Raising a lower bound one three-body moment at a time: two C–H σ bonds of silirane

Silirane (C₂H₆Si, SMILES C1C[SiH2]1, with its heavy atoms numbered from the left). Bond lengths in Å: C2–H6, C2–H7 1.08. We keep 4 electrons in 4 localized RHF/6-31G orbitals, and freeze the other 28. Filled in the mean field: 1 = σ(C2–H6), 2 = σ(C2–H7). Empty: 3 = σ*(C2–H6), 4 = σ*(C2–H7).

Let a_p and b_p remove an up and a down electron from orbital p, and E_pq = a_p†a_q + b_p†b_q. Then H = Σ h_pq E_pq + ½ Σ (pq|rs) (E_pq E_rs − δ_qr E_ps) is defined by these rounded integrals, with h_pq = h_qp and (pq|rs) = (qp|rs) = (rs|pq). Any others are set to zero. That can drop small repulsion integrals. With that and the rounding, this H is only a model of the active space. Energies are in millihartree.
h11 = −2140, h22 = −2140, h33 = −1262, h44 = −1262, h12 = −143, h13 = −176, h14 = −54, h23 = −54, h24 = −176, h34 = −34
(11|11) = 683, (11|22) = 405, (11|33) = 639, (11|44) = 415, (22|22) = 683, (22|33) = 415, (22|44) = 639, (33|33) = 646, (33|44) = 424, (44|44) = 646
(12|12) = 17, (13|13) = 157, (14|14) = 21, (23|23) = 21, (24|24) = 157, (34|34) = 21
(11|12) = 19, (11|14) = 6, (11|23) = 28, (11|24) = 96, (11|34) = 6, (22|12) = 19, (22|13) = 96, (22|14) = 28, (22|23) = 6, (22|34) = 6, (33|12) = 13, (33|13) = −13, (33|14) = 3, (33|23) = 22, (33|24) = 102, (33|34) = 2, (44|12) = 13, (44|13) = 102, (44|14) = 22, (44|23) = 3, (44|24) = −13, (44|34) = 2
(12|13) = 8, (12|14) = 17, (12|23) = 17, (12|24) = 8, (12|34) = 15, (13|14) = 3, (13|23) = −4, (13|24) = 41, (13|34) = −5, (14|23) = 15, (14|24) = −4, (14|34) = 18, (23|24) = 3, (23|34) = 18, (24|34) = −5

E₀ is the lowest energy of this finite-basis H for N↑ = 2 up and N↓ = 2 down electrons. Write u_p = a_p†a_p and d_p = b_p†b_p for the occupations. ⟨H⟩ is linear in the moments, the expectation values of normal-ordered products, which make up the reduced density matrices (RDMs). As H is real, we can take the state to be real, so that a product and its adjoint have the same moment. We also average every state over exchanging up and down, so that ⟨d1⟩ = ⟨u1⟩ and so on. Minimizing ⟨H⟩ over all values of the moments that meet a chosen set of necessary conditions is a semidefinite program, and gives a lower bound (the variational 2-RDM method, or bootstrap).

The N-representability conditions that we impose are:
- Sum rules: ⟨(N↑ − 2)X⟩ = ⟨(N↓ − 2)X⟩ = 0, where X is 1, a_p†a_q or b_p†b_q.
- Products of occupations have the moments of some probability distribution over determinants. Any other moment has the box bounds ±0.5.
- The square O†O has ⟨O†O⟩ ≥ 0 for every real combination O of the operators in a chosen basis, so that their moment matrix ⟨A†B⟩ is positive semidefinite. It has a block for each way of changing N↑ and N↓, up to exchanging them: a†a (with b†b and 1), a†b, aa, ba, a†a†, a†b†, a and a†. Complete blocks give the P (pair), Q (hole pair) and G (particle–hole) conditions.

This H is small enough to diagonalize, so we do that first. To make a trial state, we take the main kets of the exact lowest state, and optimize and round their amplitudes. This trial state, which we don't normalize, gives an upper bound. In its kets, pq creates the singlet pair a_p†b_q† + a_q†b_p†, and pp creates a_p†b_p†.
ψ = 500|11 22⟩ − 44|11 44⟩ − 44|22 33⟩ + 6|12 34⟩ − 4|11 33⟩ − 4|13 24⟩ − 4|22 44⟩ + 4|33 44⟩ − 3|12 33⟩ − 3|12 44⟩
Its energy is U ≈ −5638.650, and its correlation energy, counted from its first ket, is 31. The orbitals hold 1.98, 1.98, 0.02 and 0.02 electrons. By the gap we mean U minus the lower bound, and by a gain or loss a rise or fall of the lower bound.

Let T be a product that moves one or two electrons, and let Π project on a pattern of occupations of some spin orbitals that T leaves alone, its spectators. The Cauchy–Schwarz inequality gives |⟨ΠT⟩| ≤ √(⟨ΠT†T⟩⟨ΠTT†⟩), which is the condition from a 2×2 moment matrix. For T = a1†a2, say, T†T = u2(1 − u1) and TT† = u1(1 − u2). So the right side has the probabilities of the determinants that ΠT acts on and leads to, and our distribution gives both. With one spectator for a T that moves two electrons, or two for a T that moves one, the left sides for all the patterns share a single new three-body moment z: the average of T times the spectators' occupations. Each confines z to an interval, and if the intervals don't meet, the minimizer is ruled out.

We start with these operators in the basis:
Complete blocks: a†a, a†b
The bound is then −5644.41.

At each step we add one three-body moment with its inequalities. A candidate's conflict is the highest lower end of its intervals minus the lowest upper end, which is never positive in a true state. We work it out for every new moment whose patterns can all occur. Where it is positive, we shortlist the moments with the largest conflicts, the best by a cheap score that uses ψ, and a few at random. We try each candidate by solving again, and keep the best. Those that we show or work through are picked afterwards: the winner, and a random sample of the others. Choices are made before rounding, and ties or very near ties are broken arbitrarily. Gains, losses and computed bounds follow from the rounded gaps, so a very small gain or loss shows as zero. Moments, matrix entries, weights and other diagnostics are each rounded from unrounded values, so they can disagree in the last digits, or show as zero when small. Numbers are computed in floating point unless they are called proved. Proved bounds are rounded outwards, and the windows between them come from the printed numbers, as do percentages. By the minimizer we mean the optimal moments, taken near their analytic centre if they aren't unique.

Step 1. The gap is 5.76. We try 13 candidates, and show 7.
The off-diagonal moments that lower the minimizer's energy most, relative to ψ, are ⟨a1†b1†b3a3⟩ = −0.099 (−0.087 in ψ; coefficient 314 in ⟨H⟩, counting every term with this moment), ⟨a2†b2†b4a4⟩ = −0.099 (−0.087 in ψ; coefficient 314 in ⟨H⟩), ⟨a1†b1†b4a4⟩ = −0.09 (−0.01 in ψ; coefficient 42 in ⟨H⟩) and ⟨a2†b2†b3a3⟩ = −0.09 (−0.01 in ψ; coefficient 42 in ⟨H⟩).
The minimizer's likeliest determinants, leaving out mirror images, have these probabilities (and in ψ): u1u2d1d2 0.99 (0.98), u3u4d3d4 0.0082 (0.0001), u2u3d2d3 0.0017 (0.0076), u1u4d1d4 0.0017 (0.0076).
(a) Take T = a1†b1†b3a3 and z = ⟨u2T⟩. The minimizer has ⟨T⟩ = −0.099 (−0.087 in ψ; coefficient 314 in ⟨H⟩).
For u2 = 1, |z| ≤ √(0.00170 × 0.99) = 0.041.
For u2 = 0, |⟨T⟩ − z| ≤ √(0.0082 × 0.0017) = 0.004, so −0.103 ≤ z ≤ −0.095.
The conflict is 0.054, and adding z gains 3.22.
(b) Take T = a1†b3†b2a4 and z = ⟨d4T⟩. The minimizer has ⟨T⟩ = −0.00161 (−0.0001 in ψ; coefficient 60 in ⟨H⟩).
For d4 = 1, |z| ≤ √(0.0000015 × 0.000033) = 0.00001.
For d4 = 0, |⟨T⟩ − z| ≤ √(0.000033 × 0.0000015) = 0.00001, so −0.00162 ≤ z ≤ −0.00160.
The conflict is 0.00159, and adding z gains 0.35.
Other candidates:
T | spectators | conflict | gain
a1†b1†b4a4 | u2 | 0.089 | 2.84
a1†b1†b4a4 | u3 | 0.089 | 2.84
a2†b2†b3a3 | u4 | 0.089 | 2.84
a2†b2†b4a4 | u1 | 0.054 | 3.22
a1†b3†b2a4 | d1 | 0.0016 | 0.35
We keep T = a1†b1†b3a3 with spectator u2.

Step 2. The gap is 2.535. We try 15 candidates, and show 6.
(a) Take T = a1†b1†b4a4 and z = ⟨u2T⟩. The minimizer has ⟨T⟩ = −0.033 (−0.008 in ψ; coefficient 42 in ⟨H⟩).
For u2 = 1, |z| ≤ √(0 × 0.98) = 0.000.
For u2 = 0, |⟨T⟩ − z| ≤ √(0.0012 × 0) = 0.000, so −0.033 ≤ z ≤ −0.033.
The conflict is 0.033, and adding z gains 0.727.
(b) Take T = a1†b2†b4a3 and z = ⟨u4T⟩. The minimizer has ⟨T⟩ = −0.0212 (−0.0198 in ψ; coefficient 164 in ⟨H⟩).
For u4 = 1, |z| ≤ √(0.0013 × 0.00013) = 0.0004.
For u4 = 0, |⟨T⟩ − z| ≤ √(0.000117 × 0.982) = 0.0107, so −0.0319 ≤ z ≤ −0.0105.
The conflict is 0.0101, and adding z gains 0.055.
Other candidates:
T | spectators | conflict | gain
a2†a3 | u4, d2 | 0.00037 | 0.000
a1†b1†b4a4 | u3 | 0.033 | 0.727
a2†b2†b3a3 | u1 | 0.030 | 0.679
a3†b3†b4a4 | u1 | 0.00027 | 0.000
We keep T = a1†b1†b4a4 with spectator u2.

Step 3. The gap is 1.808. We try 15 candidates, and show 6.
Off the diagonal, the energy is lowered most by ⟨a2†b2†b4a4⟩ = −0.092 (−0.087 in ψ; coefficient 314 in ⟨H⟩), ⟨a1†b1†b3a3⟩ = −0.092 (−0.087 in ψ; coefficient 314 in ⟨H⟩), ⟨a2†b2†b3a3⟩ = −0.022 (−0.008 in ψ; coefficient 42 in ⟨H⟩) and ⟨a1†b2†b4a3⟩ = −0.0224 (−0.0198 in ψ; coefficient 164 in ⟨H⟩).
(a) Take T = a1†b2†b3a4 and z = ⟨d1T⟩. The minimizer has ⟨T⟩ = −0.0186 (−0.012 in ψ; coefficient 60 in ⟨H⟩).
For d1 = 1, |z| ≤ √(0.0000409 × 0.98) = 0.0063.
For d1 = 0, |⟨T⟩ − z| ≤ √(0.00089 × 0.000041) = 0.0002, so −0.0188 ≤ z ≤ −0.0184.
The conflict is 0.0121, and adding z gains 0.160.
(b) Take T = a2†b2†b3a3 and z = ⟨u4T⟩. The minimizer has ⟨T⟩ = −0.022 (−0.008 in ψ; coefficient 42 in ⟨H⟩).
For u4 = 1, |z| ≤ √(0.00089 × 0.00017) = 0.000.
For u4 = 0, |⟨T⟩ − z| ≤ √(0 × 0.98) = 0.000, so −0.022 ≤ z ≤ −0.022.
The conflict is 0.022, and adding z gains 0.276.
Other candidates:
T | spectators | conflict | gain
a1†a4†a3a2 | d2 | 0.0015 | 0.295
a1†b2†b3a4 | u3 | 0.012 | 0.194
a1†b2†b4a3 | u2 | 0.0090 | 0.097
a2†b2†b3a3 | u1 | 0.022 | 0.276
We keep T = a1†a4†a3a2 with spectator d2.

Step 4. The gap is 1.513. We try 14 candidates, and show 8.
The minimizer's likeliest determinants, leaving out mirror images, have these probabilities (and in ψ): u1u2d1d2 0.98 (0.98), u2u3d2d3 0.0079 (0.0076), u1u4d1d4 0.0078 (0.0076), u3u4d3d4 0.0008 (0.0001), u1u4d2d3 0.0003 (0.0004).
(a) Take T = a1†a4 and z = ⟨d1d2T⟩. The minimizer has ⟨T⟩ = 0.00035 (0.0000 in ψ; coefficient −216 in ⟨H⟩), ⟨d1T⟩ = 0.00035 (0.00000 in ψ; coefficient 24 in ⟨H⟩) and ⟨d2T⟩ = 0.00033 (0.00000 in ψ; coefficient 112 in ⟨H⟩).
For d1 = 1 and d2 = 1, |z| ≤ √(0 × 0.98) = 0.00000.
For d1 = 1 and d2 = 0, |⟨d1T⟩ − z| ≤ √(0.00011 × 0.000062) = 0.00008, so 0.00027 ≤ z ≤ 0.00043.
For d1 = 0 and d2 = 1, |⟨d2T⟩ − z| ≤ √(0.00025 × 0.000084) = 0.00014, so 0.00019 ≤ z ≤ 0.00047.
For d1 = 0 and d2 = 0, |⟨T⟩ − ⟨d1T⟩ − ⟨d2T⟩ + z| ≤ √(0.00078 × 0) = 0.00000, so 0.00033 ≤ z ≤ 0.00033.
The conflict is 0.00033, and adding z gains 0.000.
(b) Take T = a1†b2†b3a3 and z = ⟨d1T⟩. The minimizer has ⟨T⟩ = 0.0094 (0.006 in ψ; coefficient −16 in ⟨H⟩).
For d1 = 1, |z| ≤ √(0 × 0.98) = 0.0000.
For d1 = 0, |⟨T⟩ − z| ≤ √(0.00083 × 0) = 0.0000, so 0.0094 ≤ z ≤ 0.0094.
The conflict is 0.0094, and adding z gains 0.026.
Other candidates:
T | spectators | conflict | gain
a1†b2†b3a4 | u2 | 0.0046 | 0.012
a1†b2†b3a4 | d1 | 0.0047 | 0.034
a1†b2†b3a4 | d4 | 0.0047 | 0.034
a1†b2†b4a4 | u3 | 0.0077 | 0.005
a2†b2†b3a3 | u1 | 0.023 | 0.314
a2†b2†b3a3 | u4 | 0.023 | 0.314
We keep T = a2†b2†b3a3 with spectator u1.

Step 5. The gap is 1.199. We try 16 candidates, and show 7.
(a) Take T = a1†b4†b2a3 and z = ⟨d3T⟩. The minimizer has ⟨T⟩ = 0.0020 (0.0014 in ψ; coefficient 164 in ⟨H⟩).
For d3 = 1, |z| ≤ √(0.0080 × 0) = 0.0000.
For d3 = 0, |⟨T⟩ − z| ≤ √(0 × 0.0079) = 0.0000, so 0.0020 ≤ z ≤ 0.0020.
The conflict is 0.0020, and adding z gains 0.190.
(b) Take T = a1†b4†b3a2 and z = ⟨u3T⟩. The minimizer has ⟨T⟩ = −0.0026 (−0.0021 in ψ; coefficient 60 in ⟨H⟩).
For u3 = 1, |z| ≤ √(0.0080 × 0) = 0.0000.
For u3 = 0, |⟨T⟩ − z| ≤ √(0 × 0.0079) = 0.0000, so −0.0026 ≤ z ≤ −0.0026.
The conflict is 0.0026, and adding z gains 0.208.
Other candidates:
T | spectators | conflict | gain
a1†b1†b4a3 | u2 | 0.0039 | 0.001
a1†b1†b4a3 | u4 | 0.0039 | 0.001
a1†b4†b3a2 | u4 | 0.0026 | 0.208
a1†b4†b3a2 | d1 | 0.0026 | 0.208
a1†b4†b3a2 | d2 | 0.0026 | 0.208
We keep T = a1†b4†b3a2 with spectator u3.

Step 6. The gap is 0.991. We try 15 candidates, and show 10.
(a) Take T = a1†b2†b3a3 and z = ⟨u2T⟩. The minimizer has ⟨T⟩ = 0.0130 (0.006 in ψ; coefficient −16 in ⟨H⟩).
For u2 = 1, |z| ≤ √(0.0000166 × 0.98) = 0.0040.
For u2 = 0, |⟨T⟩ − z| ≤ √(0.00035 × 0.000057) = 0.0001, so 0.0129 ≤ z ≤ 0.0131.
The conflict is 0.0089, and adding z gains 0.013.
(b) Take T = a1†b4†b2a3 and z = ⟨d1T⟩. The minimizer has ⟨T⟩ = 0.00152 (0.00138 in ψ; coefficient 164 in ⟨H⟩).
For d1 = 1, |z| ≤ √(0 × 0.0080) = 0.00000.
For d1 = 0, |⟨T⟩ − z| ≤ √(0.0081 × 0.000000000006) = 0.00000, so 0.00152 ≤ z ≤ 0.00152.
The conflict is 0.00152, and adding z gains 0.025.
Other candidates:
T | spectators | conflict | gain
a2†a3 | d1, d2 | 0.0019 | 0.001
a2†a3 | d1, d3 | 0.0019 | 0.000
a2†a3 | d3, d4 | 0.0019 | 0.001
a1†b2†b3a3 | u4 | 0.0088 | 0.013
a1†b2†b4a3 | d1 | 0.0014 | 0.007
a1†b2†b4a3 | d3 | 0.0014 | 0.007
a1†b4†b2a3 | u2 | 0.00048 | 0.009
a1†b4†b2a3 | d3 | 0.0015 | 0.025
We keep T = a1†b4†b2a3 with spectator d1.

Step 7. The gap is 0.966. We try 14 candidates, and show 7.
The minimizer's likeliest determinants, leaving out mirror images, have these probabilities (and in ψ): u1u2d1d2 0.98 (0.98), u2u3d2d3 0.0081 (0.0076), u1u4d1d4 0.0079 (0.0076), u1u4d2d3 0.0003 (0.0004).
(a) Take T = a1†b1†b4a2 and z = ⟨d2T⟩. The minimizer has ⟨T⟩ = −0.00044 (0.0000 in ψ; coefficient 68 in ⟨H⟩).
For d2 = 1, |z| ≤ √(0.000064 × 0.000043) = 0.00005.
For d2 = 0, |⟨T⟩ − z| ≤ √(0.00010 × 0.000065) = 0.00008, so −0.00052 ≤ z ≤ −0.00036.
The conflict is 0.00031, and adding z gains 0.002.
(b) Take T = a3†b3†b4a4 and z = ⟨u2T⟩. The minimizer has ⟨T⟩ = −0.00280 (0.001 in ψ; coefficient 42 in ⟨H⟩).
For u2 = 1, |z| ≤ √(0.0000644 × 0.0081) = 0.00072.
For u2 = 0, |⟨T⟩ − z| ≤ √(0.0079 × 0.0000654) = 0.00072, so −0.00352 ≤ z ≤ −0.00208.
The conflict is 0.00136, and adding z gains 0.006.
Other candidates:
T | spectators | conflict | gain
a1†b2†b3a3 | u2 | 0.012 | 0.012
a1†b2†b4a3 | u4 | 0.0010 | 0.001
a1†b2†b4a4 | d1 | 0.0051 | 0.004
a1†b2†b4a4 | d3 | 0.0051 | 0.004
a3†b3†b4a4 | u1 | 0.0014 | 0.006
We keep T = a1†b2†b3a3 with spectator u2.

Step 8. The gap is 0.954. We try 13 candidates, and show 10.
Take T = a3†b3†b4a4 and z = ⟨u1T⟩. The minimizer has ⟨T⟩ = −0.00311 (0.001 in ψ; coefficient 42 in ⟨H⟩).
For u1 = 1, |z| ≤ √(0.0080 × 0.0000679) = 0.00074.
For u1 = 0, |⟨T⟩ − z| ≤ √(0.0000699 × 0.0079) = 0.00074, so −0.00385 ≤ z ≤ −0.00237.
The conflict is 0.00163, and adding z gains 0.008.
Other candidates:
T | spectators | conflict | gain
a1†a4 | d1, d2 | 0.0016 | 0.000
a1†a4 | d3, d4 | 0.0016 | 0.000
a2†a3 | d1, d2 | 0.0016 | 0.000
a2†a3 | d3, d4 | 0.0016 | 0.000
a1†b2†b3a3 | d4 | 0.0030 | 0.003
a1†b2†b4a4 | u2 | 0.0023 | 0.001
a1†b2†b4a4 | u3 | 0.0023 | 0.001
a1†b2†b4a4 | d1 | 0.0014 | 0.001
a3†b3†b4a4 | u2 | 0.0016 | 0.008
We keep T = a3†b3†b4a4 with spectator u1.

Step 9. The gap is 0.946. We try 14 candidates, and show 10.
(a) Take T = a1†a4 and z = ⟨d3d4T⟩. The minimizer has ⟨T⟩ = 0.00171 (0.0000 in ψ; coefficient −216 in ⟨H⟩), ⟨d3T⟩ = 0.00002 (0.000000 in ψ; coefficient 12 in ⟨H⟩) and ⟨d4T⟩ = −0.00013 (0.00000 in ψ; coefficient 88 in ⟨H⟩).
For d3 = 1 and d4 = 1, |z| ≤ √(0.00016 × 0.000084) = 0.00012.
For d3 = 1 and d4 = 0, |⟨d3T⟩ − z| ≤ √(0.00035 × 0.000119) = 0.00020, so −0.00018 ≤ z ≤ 0.00022.
For d3 = 0 and d4 = 1, |⟨d4T⟩ − z| ≤ √(0.00026 × 0.000108) = 0.00017, so −0.00030 ≤ z ≤ 0.00004.
For d3 = 0 and d4 = 0, |⟨T⟩ − ⟨d3T⟩ − ⟨d4T⟩ + z| ≤ √(0 × 0.98) = 0.00000, so −0.00182 ≤ z ≤ −0.00182.
The conflict is 0.00170, and adding z gains 0.001.
(b) Take T = a1†b2†b3a3 and z = ⟨d4T⟩. The minimizer has ⟨T⟩ = 0.0124 (0.006 in ψ; coefficient −16 in ⟨H⟩).
For d4 = 1, |z| ≤ √(0.00023 × 0) = 0.0000.
For d4 = 0, |⟨T⟩ − z| ≤ √(0.0000835 × 0.98) = 0.0090, so 0.0034 ≤ z ≤ 0.0214.
The conflict is 0.0034, and adding z gains 0.007.
Other candidates:
T | spectators | conflict | gain
a2†a3 | d1, d2 | 0.0015 | 0.001
a2†a3 | d3, d4 | 0.0015 | 0.001
a1†b1†b4a2 | u4 | 0.00021 | 0.001
a1†b2†b3a3 | d1 | 0.0034 | 0.007
a1†b2†b4a4 | u3 | 0.0025 | 0.003
a1†b2†b4a4 | d1 | 0.0013 | 0.002
a2†b4†b3a3 | u4 | 0.00055 | 0.007
a2†b4†b3a3 | d1 | 0.00058 | 0.008
We keep T = a2†b4†b3a3 with spectator d1.

With 9 three-body moments, the bound is −5639.588 and the gap is 0.938. We stop here to keep the program small. This is what each of the earlier moments is now worth:
T | spectators | gain when added | loss if removed now
a1†b1†b3a3 | u2 | 3.22 | 0.073
a1†b1†b4a4 | u2 | 0.727 | 0.574
a1†a4†a3a2 | d2 | 0.295 | 0.070
a2†b2†b3a3 | u1 | 0.314 | 0.485
a1†b4†b3a2 | u3 | 0.208 | 0.053
a1†b4†b2a3 | d1 | 0.025 | 0.020
a1†b2†b3a3 | u2 | 0.012 | 0.014
a3†b3†b4a4 | u1 | 0.008 | 0.016
Adding all the 231 other such moments whose patterns can all occur would leave a gap of 0.755.
For comparison, complete P, Q and G conditions with our distribution over determinants but none of these inequalities would leave a gap of 1.029. Adding the T1 and T2 conditions as well, ⟨O†O + OO†⟩ ≥ 0 for every cubic O, would leave 0.027.

The sum-of-squares certificate for the conditions that we chose, rounded to rational numbers and verified in exact arithmetic, proves E₀ ≥ −5639.589.

With the trial state, we have proved −5639.589 ≤ E₀ ≤ −5638.649, a window of 0.940, or 3.0% of ψ's correlation energy. Our earlier diagonalization gave E₀ ≈ −5638.677, so the lower bound is off by 0.912 and the upper by 0.028.